Two-electron density-matrix bounds for dimethylberyllium (CH₃BeCH₃), (4e, 6o)

The model geometry is D3d, with these bond lengths in Å: each Be–C 1.72; C1–H1, C1–H2, C1–H3, C2–H4, C2–H5, C2–H6 1.09. Angles: C1–Be–C2 180°, H1–C1–Be 114°. Dihedrals: H1–C1–C2–H4 60°, H3–C1–C2–H4 180°. H is the Coulomb Hamiltonian of 4 electrons in the 6 natural orbitals of a ¹Ag CASSCF/cc-pVDZ solution, with 9 inner orbitals (4 ag, 1 bg, 1 au, 3 bu) kept full. This finite model is defined by its integrals in double precision, and its lower bounds say nothing about the continuum.

Orbitals (C2h labels; main atomic weights):
1 (bu): σ(Be–C); C 2p 65%, C 2s 23%
2 (ag): σ(Be–C); C 2p 52%, Be 2s 35%
3 (ag): σ*(Be–C); Be 2s 58%, C 2p 21%
4 (bu): σ*(Be–C); Be 2p 75%, non-valence 15%
5 (au): mixed; Be 2p 55%, H2/H3/H4/H6 1s 17%, non-valence 20%
6 (bu): mixed; Be 2p 55%, H1/H5 1s 11%, non-valence 20%

The determinant Φ with occupations |220000⟩ lies at −93.8744 hartree. E is H's lowest singlet eigenvalue, in millihartree (mEh) from there, and −E will be called the correlation energy. How closely does each positivity condition bound E, and what does it forbid?

Energy bounds are rounded outwards (lower ones down, upper ones up). The gaps and percentages that follow come from the printed numbers, and are rounded down where marked ≥.

⟨H⟩ is linear in the one- and two-electron density matrices (the moments), so its minimum under conditions that every state obeys is a lower bound, here certified in interval arithmetic. The minimizing moments are called the optimum. With annihilators a, occupations n = a†a and their total N, ⟨B†B⟩ ≥ 0 for any linear combination B of monomials aa (D), a†a† (Q) or a†a (G). For aaa (T1) or a†aa (T2), the three-electron terms cancel in ⟨B†B + BB†⟩ ≥ 0. The moments are spin-invariant, and obey the sum rules ⟨X(N − 4)⟩ = ⟨XS_z⟩ = 0 for X = 1 or a†a. So the 4 electrons form 3 singlet and 3 triplet pairs, and the 8 holes 10 and 18. The 135 distinct moments fill blocks of these sizes.
operators | Ag | Bg | Au | Bu
D, Q, spin 0 | 10 | 3 | 2 | 6
D, Q, spin 1 | 4 | 3 | 2 | 6
G, spin 0 | 14 | 6 | 4 | 12
G, spin 1 | 14 | 6 | 4 | 12
T1, spin 1/2 | 22 | 12 | 13 | 23
T1, spin 3/2 | 6 | 6 | 4 | 4
T2, spin 1/2 | 68 | 36 | 40 | 72
T2, spin 3/2 | 28 | 18 | 17 | 27

H couples Φ by V = 131 mEh to a function with occupations |111100⟩ that lies Δ = 2124 above it, so those two alone reach about Δ/2 − √(V² + Δ²/4) = −8.0. Full CI (37 ¹Ag functions) gives a state Ψ with the leading weights |220000⟩ 0.982, |111100⟩ 0.0065, |022000⟩ 0.0040, |202000⟩ 0.0025, |200020⟩ 0.0014, |200002⟩ 0.0014 and occupations 1.982, 1.982, 0.020, 0.010, 0.003, 0.003. Ψ proves E ≤ −28.2540 and is numerically exact, so a lower bound's gap to that is its own slack. Among cheaper upper bounds, CISD (18 functions) gives −27.95 and CISDT (29 functions) gives −28.01.

In the ladder, Pauli caps each spin orbital at one electron. An eigenvalue is the least value of a condition's mean square over B with coefficients of norm 1, and the last column has those below −10⁻⁵ of the next two conditions, at each optimum.
conditions | E ≥ | gap | gap over −E | seconds | eigenvalues
D | −795 | 766.746 | 2714% | 0.01 | Q −1.0, G −2.0
D+Pauli | −795 | 766.746 | 2714% | 0.04 | Q −1.0, G −2.0
DQ | −41.22 | 12.966 | 46% | 0.07 | G −0.045, T1 −0.024
DG | −29.899 | 1.645 | 5.8% | 0.05 | Q −0.0038, T1 −0.0037
DQG | −28.861 | 0.607 | 2.1% | 0.05 | T1 −0.0011, T2 −0.0023
DQG+T1 | −28.3836 | 0.1296 | 0.46% | 0.1 | T2 −0.00036
DQG+T2 | −28.2566 | 0.0026 | 0.0092% | 0.5 | T1 −0.00001
DQG+T1+T2 | −28.2557 | 0.0017 | 0.0060% | 0.3 | –

The D+Pauli optimum violates Q, for example on orbitals 1, 2 [σ(Be–C)]. Take B₁ = a†₁↑a†₁↓ and B₂ = a†₂↑a†₂↓.
rounded mean of | Ψ | D+Pauli
B₁†B₁ = (1−n₁↑)(1−n₁↓) = 1 − n₁↑ − n₁↓ + n₁↑n₁↓ | 0.006 | 0.487
B₂†B₂ = (1−n₂↑)(1−n₂↓) = 1 − n₂↑ − n₂↓ + n₂↑n₂↓ | 0.006 | 0.455
B₁†B₂ = a₁↓a₁↑a†₂↑a†₂↓ = a†₂↑a†₂↓a₁↓a₁↑ | 0.005 | −1.410
In the last column the cross term's size exceeds the Cauchy–Schwarz limit √(0.487×0.455) = 0.471. For B = B₁ + B₂, ⟨B†B⟩ = 0.487 + 0.455 − 2×1.410 = −1.878, against 0.022 in Ψ. In all, Q closes 98% of the D+Pauli gap. Imposing this 2×2 block alone gives E ≥ −466, or 44% of the gain from Q. All of Q on these 2 orbitals gives E ≥ −131.6, or 88% of that gain.

The DQ optimum violates G, for example on orbitals 1, 2 [σ(Be–C)]. Take B₁ = a†₁↑a₂↓ and B₂ = a†₂↑a₁↓.
rounded mean of | Ψ | DQ
B₁†B₁ = (1−n₁↑)n₂↓ = n₂↓ − n₁↑n₂↓ | 0.006 | 0.002
B₂†B₂ = n₁↓(1−n₂↑) = n₁↓ − n₁↓n₂↑ | 0.006 | 0.000
B₁†B₂ = a†₂↓a₁↑a†₂↑a₁↓ = −a†₂↑a†₂↓a₁↓a₁↑ | −0.005 | −0.010
In the last column B₂ has a mean square of about zero, which by Cauchy–Schwarz leaves no room for such a cross term. For B = B₁ + B₂, ⟨B†B⟩ = 0.002 + 0.000 − 2×0.010 = −0.018, against 0.002 in Ψ. In all, G closes 95% of the DQ gap. Imposing this 2×2 block alone gives E ≥ −39.18, or 17% of the gain from G. All of G on these 2 orbitals gives E ≥ −38.03, or 26% of that gain.

The DG optimum violates Q, for example on orbitals 1, 2 [σ(Be–C)] and 3, 4 [σ*(Be–C)]. Take B₁ = a†₃↑a†₄↓, B₂ = a†₃↓a†₄↑, B₃ = a†₁↑a†₂↓ and B₄ = a†₁↓a†₂↑.
rounded mean of | Ψ | DG
B₁†B₁ = (1−n₃↑)(1−n₄↓) = 1 − n₃↑ − n₄↓ + n₃↑n₄↓ | 0.9882 | 0.9877
B₂†B₂ = (1−n₃↓)(1−n₄↑) = 1 − n₃↓ − n₄↑ + n₃↓n₄↑ | 0.9882 | 0.9877
B₃†B₃ = (1−n₁↑)(1−n₂↓) = 1 − n₁↑ − n₂↓ + n₁↑n₂↓ | 0.0033 | 0.0031
B₄†B₄ = (1−n₁↓)(1−n₂↑) = 1 − n₁↓ − n₂↑ + n₁↓n₂↑ | 0.0033 | 0.0031
B₁†B₂ = a₄↓a₃↑a†₃↓a†₄↑ = a†₃↓a†₄↑a₄↓a₃↑ | −0.0032 | −0.0028
B₁†B₃ = a₄↓a₃↑a†₁↑a†₂↓ = a†₁↑a†₂↓a₄↓a₃↑ | 0.0378 | 0.0342
B₁†B₄ = a₄↓a₃↑a†₁↓a†₂↑ = a†₁↓a†₂↑a₄↓a₃↑ | −0.0421 | −0.0401
B₂†B₃ = a₄↑a₃↓a†₁↑a†₂↓ = a†₁↑a†₂↓a₄↑a₃↓ | −0.0421 | −0.0401
B₂†B₄ = a₄↑a₃↓a†₁↓a†₂↑ = a†₁↓a†₂↑a₄↑a₃↓ | 0.0378 | 0.0342
B₃†B₄ = a₂↓a₁↑a†₁↓a†₂↑ = a†₁↓a†₂↑a₂↓a₁↑ | −0.0032 | −0.0010
For B = B₁ − B₂ − 11B₃ + 11B₄, the last column gives ⟨B†B⟩ = 0.9877 + 0.9877 + 121×0.0031 + 121×0.0031 + 2×0.0028 − 22×0.0342 − 22×0.0401 − 22×0.0401 − 22×0.0342 + 242×0.0010 = −0.2960, against 0.0402 in Ψ. In all, Q closes 63% of the DG gap. Imposing this 4×4 block alone gives E ≥ −29.895, or 0.4% of the gain from Q. All of Q on these 4 orbitals gives E ≥ −29.871, or 2.7% of that gain.

The DQG optimum violates T1, for example on orbitals 1, 2 [σ(Be–C)], 3, 4 [σ*(Be–C)] and 6 [mixed]. Take B₁ = a₆↑a₄↓a₃↑, B₂ = a₆↑a₄↑a₃↓, B₃ = a₆↑a₂↑a₁↓ and B₄ = a₆↑a₂↓a₁↑ (braces are anticommutators).
rounded mean of | Ψ | DQG
{B₁†, B₁} = n₃↑n₄↓n₆↑ + (1−n₃↑)(1−n₄↓)(1−n₆↑) = 1 − n₃↑ − n₄↓ − n₆↑ + n₃↑n₄↓ + n₃↑n₆↑ + n₄↓n₆↑ | 0.9866 | 0.9867
{B₂†, B₂} = n₃↓n₄↑n₆↑ + (1−n₃↓)(1−n₄↑)(1−n₆↑) | 0.9866 | 0.9867
{B₃†, B₃} = n₁↓n₂↑n₆↑ + (1−n₁↓)(1−n₂↑)(1−n₆↑) | 0.0033 | 0.0034
{B₄†, B₄} = n₁↑n₂↓n₆↑ + (1−n₁↑)(1−n₂↓)(1−n₆↑) | 0.0033 | 0.0033
{B₁†, B₂} = [n₆↑ + (1−n₆↑)]a†₃↑a†₄↓a₄↑a₃↓ = a†₃↑a†₄↓a₄↑a₃↓ | −0.0032 | −0.0028
{B₁†, B₃} = [n₆↑ + (1−n₆↑)]a†₃↑a†₄↓a₂↑a₁↓ = a†₃↑a†₄↓a₂↑a₁↓ | −0.0421 | −0.0428
{B₁†, B₄} = [n₆↑ + (1−n₆↑)]a†₃↑a†₄↓a₂↓a₁↑ = a†₃↑a†₄↓a₂↓a₁↑ | 0.0378 | 0.0345
{B₂†, B₃} = [n₆↑ + (1−n₆↑)]a†₃↓a†₄↑a₂↑a₁↓ = a†₃↓a†₄↑a₂↑a₁↓ | 0.0378 | 0.0345
{B₂†, B₄} = [n₆↑ + (1−n₆↑)]a†₃↓a†₄↑a₂↓a₁↑ = a†₃↓a†₄↑a₂↓a₁↑ | −0.0421 | −0.0428
{B₃†, B₄} = [n₆↑ + (1−n₆↑)]a†₁↓a†₂↑a₂↓a₁↑ = a†₁↓a†₂↑a₂↓a₁↑ | −0.0032 | −0.0020
For B = B₁ − B₂ + 11B₃ − 11B₄, the last column gives ⟨B†B + BB†⟩ = 0.9867 + 0.9867 + 121×0.0034 + 121×0.0033 + 2×0.0028 − 22×0.0428 − 22×0.0345 − 22×0.0345 − 22×0.0428 + 242×0.0020 = −0.1275, against 0.0370 in Ψ. In all, T1 closes 79% of the DQG gap. Imposing this 4×4 block alone gives E ≥ −28.795, or 14% of the gain from T1. All of T1 on these 5 orbitals gives E ≥ −28.654, or 43% of that gain.

The DQG optimum violates T2, for example on orbitals 1, 2 [σ(Be–C)] and 3, 4 [σ*(Be–C)]. Take B₁ = a†₄↑a₂↑a₁↑, B₂ = a†₂↓a₄↓a₁↑ and B₃ = a†₂↓a₃↓a₂↑.
rounded mean of | Ψ | DQG
{B₁†, B₁} = n₁↑n₂↑(1−n₄↑) + (1−n₁↑)(1−n₂↑)n₄↑ = n₄↑ + n₁↑n₂↑ − n₁↑n₄↑ − n₂↑n₄↑ | 0.9818 | 0.9833
{B₂†, B₂} = n₁↑(1−n₂↓)n₄↓ + (1−n₁↑)n₂↓(1−n₄↓) | 0.0052 | 0.0057
{B₃†, B₃} = n₂↑(1−n₂↓)n₃↓ + (1−n₂↑)n₂↓(1−n₃↓) | 0.0036 | 0.0023
{B₁†, B₂} = [n₁↑ + (1−n₁↑)]a†₂↑a†₂↓a₄↓a₄↑ = a†₂↑a†₂↓a₄↓a₄↑ | −0.0260 | −0.0282
{B₁†, B₃} = [n₂↑ + (1−n₂↑)]a†₁↑a†₂↓a₄↑a₃↓ = a†₁↑a†₂↓a₄↑a₃↓ | −0.0421 | −0.0428
{B₂†, B₃} = [(1−n₂↓) + n₂↓]a†₁↑a†₄↓a₃↓a₂↑ = a†₁↑a†₄↓a₃↓a₂↑ | 0.0038 | 0.0037
For B = B₁ − 9B₂ + 21B₃, the last column gives ⟨B†B + BB†⟩ = 0.9833 + 81×0.0057 + 441×0.0023 + 18×0.0282 − 42×0.0428 − 378×0.0037 = −0.2293, against 0.2540 in Ψ. In all, T2 closes 99.6% of the DQG gap. Imposing this 3×3 block alone gives E ≥ −28.782, or 13% of the gain from T2. All of T2 on these 4 orbitals gives E ≥ −28.3504, or 84% of that gain.

The DQG+T1 optimum violates T2, for example on orbitals 1, 2 [σ(Be–C)]. For B = a†₂↓a₂↑a₁↑, {B†, B} = n₁↑n₂↑(1−n₂↓) + (1−n₁↑)(1−n₂↑)n₂↓ = n₂↓ + n₁↑n₂↑ − n₁↑n₂↓ − n₂↑n₂↓ has the mean 0.00005 in Ψ, but −0.00011 in that optimum. In all, T2 closes 99% of the DQG+T1 gap. Imposing this inequality alone gives E ≥ −28.3738, or 7.7% of the gain from T2. All of T2 on these 2 orbitals gives E ≥ −28.3738, or 7.7% of that gain.

The optima's moments, here and above, are uncertified. In this selection, n with no arrow counts both spins, and S is an orbital's spin.
rounded mean of | Ψ | DQG+T1+T2 | DQG+T1 | DQG | DQ
n₁ | 1.982 | 1.982 | 1.981 | 1.980 | 1.974
n₂ | 1.982 | 1.982 | 1.982 | 1.981 | 1.978
n₃ | 0.020 | 0.020 | 0.020 | 0.021 | 0.022
n₄ | 0.010 | 0.010 | 0.010 | 0.010 | 0.014
n₅, n₆ | 0.003 | 0.003 | 0.003 | 0.004 | 0.006
a†₃↑a†₃↓a₁↓a₁↑ | −0.063 | −0.063 | −0.065 | −0.068 | −0.088
a†₃↑a†₃↓a₂↓a₂↑ | −0.050 | −0.050 | −0.049 | −0.052 | −0.055
a†₅↑a†₅↓a₂↓a₂↑ | −0.037 | −0.037 | −0.038 | −0.041 | −0.063
S₁·S₂ | −0.005 | −0.005 | −0.004 | −0.003 | 0.000

So −28.2557 ≤ E ≤ −28.2540. CISD provably holds at least 27.95/28.861 ≥ 96.8% of the correlation energy by DQG, and 27.95/28.2557 ≥ 98.9% by DQG+T1+T2.